Adsorbed layer on the centred rectangular lattice, with V₁, V₂, V₄ and V₅

The infinite centred rectangular lattice consists of the integer points (x, y) with x + y even, with metric R² = x² + 2y². Each site has an occupation n = 0 or 1, and H = Σ V nᵢnⱼ, counting each pair once, with couplings labelled by symmetry class. The particles model adatoms on the long-bridge sites of a bcc(110) face, ignoring any lower symmetry of the substrate.

class | R² | example | pairs per site
1 | 3 | (0,0) to (1,1) | 2
2 | 4 | (0,0) to (2,0) | 1
4 | 11 | (0,0) to (3,1) | 2
5 | 12 | (0,0) to (2,2) | 2

Bound the least energy per site E₀ at each coverage θ from 0 to 1/2, for (V₁, V₂, V₄, V₅) = (4, 4, −3, 4), (20, −9, −5, 2), (2, −2, 1, 2), (6, 4, 1, 2), (4, 1, 1, 4), (5, 5, 5, 1), (8, 4, 1, 2), (12, 7, 12, 6) and (12, 8, 7, 6).

With spatial averages θ = ⟨n⟩ and P = ⟨nᵢnⱼ⟩, the energy per site is E = 2V₁P₁ + V₂P₂ + 2V₄P₄ + 2V₅P₅. An inequality that holds in every state of a small cluster can be averaged over all the cluster's symmetry images. That makes it a linear constraint on these moments in any configuration, periodic or not. Below, a, b, c, … are the values on a cluster's sites, in order, and brackets give the classes of their pairs. Coexisting domains of two structures attain the chord between their points (θ, E). Kanamori's method proves a chord to be E₀ by writing E minus the chord as a sum of nonnegative terms.

For (4, 4, −3, 4), E = 8P₁ + 4P₂ − 6P₄ + 8P₅. A search of periodic cells suggests these structures, with moments (θ, P₁, P₂, P₄, P₅):
I: the empty lattice; (0, 0, 0, 0, 0); E = 0
II: particles only where x ≡ 0 mod 3 (3-site cell); (1/3, 0, 0, 1/3, 0); E = −2
III: vacancies only where x ≡ 0 mod 3 (3-site cell); (2/3, 1/3, 1/3, 2/3, 1/3); E = 8/3

On the pair a (0,0), b (3,1) [in class 4], L₁ = ⟨b(1−a)⟩ = θ − P₄ ≥ 0.
Chord I–II is exact, as E + 6θ = 6L₁ + 8P₁ + 4P₂ + 8P₅ ≥ 0.
On the triangle a (1,−1), b (0,0), c (3,1) [ab in class 1; bc in 4; ac in 5], the integer N = a−b+c has ⟨N⟩ = θ and ⟨N²⟩ = 3θ − 2P₁ − 2P₄ + 2P₅, so N(N−1) ≥ 0 gives L₂ = θ − P₁ − P₄ + P₅ ≥ 0.
On (−2,0), (0,0), (1,1) [bc in 1; ab in 2; ac in 4], (a+b−c)(a+b−c−1) ≥ 0 gives L₃ = θ − P₁ + P₂ − P₄ ≥ 0.
On (0,0), (1,1), (2,2) [ab, bc in 1; ac in 5], (a+b+c−1)(a+b+c−2) ≥ 0 gives L₄ = 1 − 3θ + 2P₁ + P₅ ≥ 0.
Chord II–III is exact, as E − (14θ − 20/3) = (2/3)L₁ + (4/3)L₂ + 4L₃ + (20/3)L₄ ≥ 0.

So at chemical potential μ the ground state has θ = 1/3 for −6 < μ < 14. A linear program at fixed θ also bounds E₀, starting from the range that the one-site moment leaves each term alone (Fréchet's inequalities). At the θ of II these already give E₀ ≥ −2, which it attains. The L add nothing there.

For (20, −9, −5, 2), E = 40P₁ − 9P₂ − 10P₄ + 4P₅. The candidates are:
I: θ = 0, E = 0
II: θ = 1/3, E = −10/3
IV: particles only where x ≡ 0 mod 2 (2-site cell); (1/2, 0, 1/2, 0, 1/2); E = −5/2

On the sites of L₃, (b+c−a)(b+c−a−1) ≥ 0 gives L₅ = θ + P₁ − P₂ − P₄ ≥ 0.
Chord I–II is exact, as E + 10θ = L₁ + 9L₅ + 31P₁ + 4P₅ ≥ 0.
On the sites of L₂, (a+b−c)(a+b−c−1) ≥ 0 gives L₆ = θ + P₁ − P₄ − P₅ ≥ 0.
Chord II–IV is exact, as E − (5θ − 5) = 5L₄ + 9L₅ + L₆ + 20P₁ ≥ 0.
So θ = 1/3 for −10 < μ < 5. At θ = 1/2 the linear program's bound, with Fréchet's inequalities always kept, drops from −5/2 to −5 without L₄ and −3 without L₆. No other single L matters there.

For (2, −2, 1, 2), E = 4P₁ − 2P₂ + 2P₄ + 4P₅. The candidates are:
I: θ = 0, E = 0
V: particles only where y ≡ 0 mod 3 (3-site cell); (1/3, 0, 1/3, 0, 0); E = −2/3
VI: particles only where y ≡ 0, 1 mod 4 (4-site cell); (1/2, 1/4, 1/2, 1/4, 0); E = 1/2

Chord I–V is exact, as E + 2θ = 2L₅ + 2P₁ + 4P₄ + 4P₅ ≥ 0.
On (0,0), (2,0) [in class 2], L₇ = ⟨b(1−a)⟩ = θ − P₂ ≥ 0.
On the sites of L₂, (a+b+c−1)(a+b+c−2) ≥ 0 gives L₈ = 1 − 3θ + P₁ + P₄ + P₅ ≥ 0.
Chord V–VI is exact, as E − (7θ − 3) = L₄ + 2L₇ + 2L₈ + P₅ ≥ 0.
So θ = 1/3 for −2 < μ < 7.

For (6, 4, 1, 2), E = 12P₁ + 4P₂ + 2P₄ + 4P₅. The candidates are:
I: θ = 0, E = 0
VII: particles only where x ≡ 0 mod 4 (4-site cell); (1/4, 0, 0, 0, 0); E = 0
II: θ = 1/3, E = 2/3
VIII: particles only where x ≡ 0, 1 mod 4 (4-site cell); (1/2, 1/4, 0, 1/4, 0); E = 7/2

Chord I–VII is exact, as E = 12P₁ + 4P₂ + 2P₄ + 4P₅ ≥ 0.
On a (−1,−1), b (0,0), c (2,0), d (1,1) [ab, bd, cd in 1; bc in 2; ac in 4; ad in 5], N = a+b+c+d has ⟨N⟩ = 4θ and ⟨N²⟩ = 4θ + 6P₁ + 2P₂ + 2P₄ + 2P₅, so (N−1)(N−2) ≥ 0 gives L₉ = 1 − 4θ + 3P₁ + P₂ + P₄ + P₅ ≥ 0.
Chord VII–II is exact, as E − (8θ − 2) = 2L₉ + 6P₁ + 2P₂ + 2P₅ ≥ 0.
On (0,0), (2,0), (1,1) [ac, bc in 1; ab in 2], (a+b+c−1)(a+b+c−2) ≥ 0 gives L₁₀ = 1 − 3θ + 2P₁ + P₂ ≥ 0.
Chord II–VIII is exact, as E − (17θ − 5) = 2L₄ + 2L₉ + L₁₀ + P₂ ≥ 0.
So θ = 1/4 for 0 < μ < 8 and θ = 1/3 for 8 < μ < 17. At θ = 1/2 the linear program's bound drops from 7/2 to 13/4 without L₄ and 13/4 without L₁₀. No other single L matters there.

For (4, 1, 1, 4), E = 8P₁ + P₂ + 2P₄ + 8P₅. The candidates are:
I: θ = 0, E = 0
VII: θ = 1/4, E = 0
V: θ = 1/3, E = 1/3
VIII: θ = 1/2, E = 5/2

Chord I–VII is exact, as E = 8P₁ + P₂ + 2P₄ + 8P₅ ≥ 0.
Chord VII–V is exact, as E − (4θ − 1) = L₉ + 5P₁ + P₄ + 7P₅ ≥ 0.
Chord V–VIII is exact, as E − (13θ − 4) = 2L₄ + L₈ + L₉ + 4P₅ ≥ 0.
So θ = 1/4 for 0 < μ < 4 and θ = 1/3 for 4 < μ < 13. At θ = 1/2 the linear program's bound drops from 5/2 to 2 without L₄ and 9/4 without L₈. No other single L matters there.

For (5, 5, 5, 1), E = 10P₁ + 5P₂ + 10P₄ + 2P₅. The candidates are:
I: θ = 0, E = 0
VII: θ = 1/4, E = 0
IX: particles only where x ≡ 0, 1 mod 5 (5-site cell); (2/5, 1/5, 0, 0, 0); E = 2
IV: θ = 1/2, E = 7/2

Chord I–VII is exact, as E = 10P₁ + 5P₂ + 10P₄ + 2P₅ ≥ 0.
On the parallelogram a (0,0), b (2,0), c (−1,1), d (1,1) [ac, ad, bd in 1; ab, cd in 2; bc in 4], N = a+b+c+d has ⟨N⟩ = 4θ and ⟨N²⟩ = 4θ + 6P₁ + 4P₂ + 2P₄, so (N−1)(N−2) ≥ 0 gives L₁₁ = 1 − 4θ + 3P₁ + 2P₂ + P₄ ≥ 0.
Chord VII–IX is exact, as E − ((40/3)θ − 10/3) = 2L₉ + (4/3)L₁₁ + (1/3)P₂ + (20/3)P₄ ≥ 0.
Chord IX–IV is exact, as E − (15θ − 4) = L₈ + L₉ + 2L₁₁ + 6P₄ ≥ 0.
So θ = 1/4 for 0 < μ < 40/3 and θ = 2/5 for 40/3 < μ < 15. At θ = 1/2 the linear program's bound drops from 7/2 to 10/3 without L₈ and 3 without L₁₁. No other single L matters there.

For (8, 4, 1, 2), E = 16P₁ + 4P₂ + 2P₄ + 4P₅. The candidates are:
I: θ = 0, E = 0
VII: θ = 1/4, E = 0
II: θ = 1/3, E = 2/3
IV: θ = 1/2, E = 4

Chord I–VII is exact, as E = 16P₁ + 4P₂ + 2P₄ + 4P₅ ≥ 0.
Chord VII–II is exact, as E − (8θ − 2) = 2L₉ + 10P₁ + 2P₂ + 2P₅ ≥ 0.
Chord II–IV is exact, as E − (20θ − 6) = 2L₄ + 2L₉ + 2L₁₀ + 2P₁ ≥ 0.
So θ = 1/4 for 0 < μ < 8 and θ = 1/3 for 8 < μ < 20. At θ = 1/2 the linear program's bound drops from 4 to 15/4 without L₄. No other single L matters there.

For (12, 7, 12, 6), E = 24P₁ + 7P₂ + 24P₄ + 12P₅. The candidates are:
I: θ = 0, E = 0
VII: θ = 1/4, E = 0
V: θ = 1/3, E = 7/3
IX: θ = 2/5, E = 24/5
IV: θ = 1/2, E = 19/2

Chord I–VII is exact, as E = 24P₁ + 7P₂ + 24P₄ + 12P₅ ≥ 0.
Chord VII–V is exact, as E − (28θ − 7) = 7L₉ + 3P₁ + 17P₄ + 5P₅ ≥ 0.
Chord V–IX is exact, as E − (37θ − 10) = 3L₈ + 7L₉ + 14P₄ + 2P₅ ≥ 0.
Chord IX–IV is exact, as E − (47θ − 14) = 9L₈ + 3L₉ + 2L₁₁ + 10P₄ ≥ 0.
So θ = 1/4 for 0 < μ < 28, θ = 1/3 for 28 < μ < 37 and θ = 2/5 for 37 < μ < 47. At θ = 1/2 the linear program's bound drops from 19/2 to 31/4 without L₈ and 9 without L₁₁. No other single L matters there.

For (12, 8, 7, 6), E = 24P₁ + 8P₂ + 14P₄ + 12P₅. The candidates are:
I: θ = 0, E = 0
VII: θ = 1/4, E = 0
IX: θ = 2/5, E = 24/5
VIII: θ = 1/2, E = 19/2

Chord I–VII is exact, as E = 24P₁ + 8P₂ + 14P₄ + 12P₅ ≥ 0.
Chord VII–IX is exact, as E − (32θ − 8) = 8L₉ + 6P₄ + 4P₅ ≥ 0.
Chord IX–VIII is exact, as E − (47θ − 14) = 9L₈ + 3L₉ + 2L₁₁ + P₂ ≥ 0.
So θ = 1/4 for 0 < μ < 32 and θ = 2/5 for 32 < μ < 47. At θ = 1/2 the linear program's bound drops from 19/2 to 8 without L₈ and 9 without L₁₁. No other single L matters there.

The searches whose results were kept took under 0.01 s, with candidate clusters and inequalities already listed.